A particle in a polyiamond of 18 triangles

·· ·· ·· ▲A ▼B ▲C
▲D ▼E ▲F ▼G ▲H ▼I
▼J ▲K ▼L ▲M ▼N ▲O
·· ▼P ▲Q ▼R ·· ··

These equilateral triangles of side 1 are joined along their common edges. Bound the lowest eigenvalue λ₁ of the continuum −∇² with hard walls. How much must be known about the higher levels?

Bounds are rounded outwards (lower ones down, upper ones up), and the tabulated levels μ are rounded down and Ritz values up. Gaps come from the printed bounds.

The area is 9√3/2, so Faber–Krahn gives λ₁ ≥ 2.331. Along the three lattice directions, chord lengths ℓ are at most (4, 3, 3) in F, G, H, K, L, M and N; (4, 3, 2) in A, I, P, Q and R; (3, 3, 2) in D, E and J. Each chord costs at least π²/ℓ², |∇ψ|² is 2/3 of the three squared derivatives' sum, and no triangle, listed or not, has a smaller Σ1/ℓ² than the first, so λ₁ ≥ (2π²/3)(1/16 + 1/9 + 1/9) ≥ 1.873.

Crouzeix–Raviart functions are linear on each triangle and match only at edge midpoints. Their lowest level μ obeys μu = 16u − 4s, where s sums u over the other edges of an edge's two triangles. By Collatz–Wielandt, the largest s/u for any positive u on the 21 inner edges bounds μ from below:

edge | u | s | s/u ≤
AB | 17 | 46 + 10 = 56 | 3.295
AG | 46 | 17 + 72 + 67 = 156 | 3.392
BC | 10 | 17 + 16 = 33 | 3.300
CI | 16 | 10 + 44 = 54 | 3.375
DE | 21 | 17 + 51 = 68 | 3.239
DJ | 17 | 21 + 36 = 57 | 3.353
EF | 51 | 21 + 72 + 80 = 173 | 3.393
FG | 72 | 46 + 51 + 80 + 67 = 244 | 3.389
FL | 80 | 51 + 72 + 69 + 79 = 271 | 3.388
GH | 67 | 46 + 72 + 44 + 65 = 227 | 3.389
HI | 44 | 16 + 67 + 65 = 148 | 3.364
HN | 65 | 67 + 44 + 69 + 40 = 220 | 3.385
JK | 36 | 17 + 69 + 36 = 122 | 3.389
KL | 69 | 80 + 36 + 36 + 79 = 231 | 3.348
KP | 36 | 36 + 69 + 17 = 122 | 3.389
LM | 79 | 80 + 69 + 69 + 50 = 268 | 3.393
MN | 69 | 65 + 79 + 50 + 40 = 234 | 3.392
MR | 50 | 79 + 69 + 20 = 168 | 3.360
NO | 40 | 65 + 69 = 134 | 3.350
PQ | 17 | 36 + 20 = 56 | 3.295
QR | 20 | 50 + 17 = 67 | 3.350

So μ ≥ 16 − 4×268/79 = 192/79, from LM. Liu's bound 1/λ₁ ≤ 1/μ + (0.1893h)² allows for what such functions miss on triangles of side h. With h = 1 it gives λ₁ ≥ 2.235. From above, take a continuous piecewise linear ψ with these values on the lattice with h = 1/2, where dots lie on the wall:

                 ·   ·   ·
               ·   4   3   ·
     ·   ·   ·   8   8   4   ·
   ·   6  11  14  14   8   ·
 ·   6  14  19  19  12   ·
   ·   9  17  19  13   5   ·
     ·   9  14  11   ·   ·   ·
       ·   6   6   ·
         ·   ·   ·

With Σψ² = 3275 and Σψψ′ = 8060 over neighbouring pairs, λ₁ ≤ 32(9825 − 8060)/(9825 + 8060) ≤ 3.158. On finer meshes, the same two methods give:

h | edges | μ | lower | upper | gap/upper | time
1/2 | 96 | 2.768 | 2.701 | 3.151 | 14% | 10 ms
1/4 | 408 | 2.8636 | 2.845 | 2.982 | 4.6% | 20 ms
1/8 | 1680 | 2.895 | 2.890 | 2.933 | 1.5% | 40 ms
1/16 | 6816 | 2.9056 | 2.904 | 2.918 | 0.48% | 0.4 s (also bounding λ₂ to λ₅)

The finest mesh also proves λ₂ ≥ ρ = 5.64. For a normalized trial state u of energy Λ < ρ and a field σ with div σ = −Λu, let η² = ∫|σ − ∇u|². Lehmann–Goerisch gives 1/λ₁ ≤ 1/Λ + ρη²/(Λ²(ρ − Λ)).

degree | triangles | η² | lower | upper Λ | gap/upper | time
2 | 72 | 0.0204 | 2.884 | 2.9266 | 1.5% | 10 ms
4 | 72 | 0.00348 | 2.9060 | 2.9132 | 0.25% | 20 ms
2 | 148, graded | 0.00413 | 2.9063 | 2.9149 | 0.30% | 20 ms
4 | 224, graded | 1.92×10⁻⁵ | 2.910920 | 2.9109604 | 0.0014% | 40 ms

Keep degree 4 without grading, whose lowest Ritz values are 2.9132, 5.661, 8.069 and 9.389. With n states, ρ must bound level n + 1 and exceed the n-th of these.

n | source of ρ | ρ | λ₁ ≥ | gap/2.9132
1 | two equal discs (Krahn–Szegő) | 4.66 | 2.9039 | 0.32%
1 | h = 1/2 | 5.21 | 2.9053 | 0.27%
1 | h = 1/4 | 5.52 | 2.9058 | 0.25%
1 | h = 1/16 | 5.64 | 2.9060 | 0.25%
2 | h = 1/16 | 8.04 | 2.9077 | 0.19%
4 | h = 1/16 | 12.6 | 2.9086 | 0.16%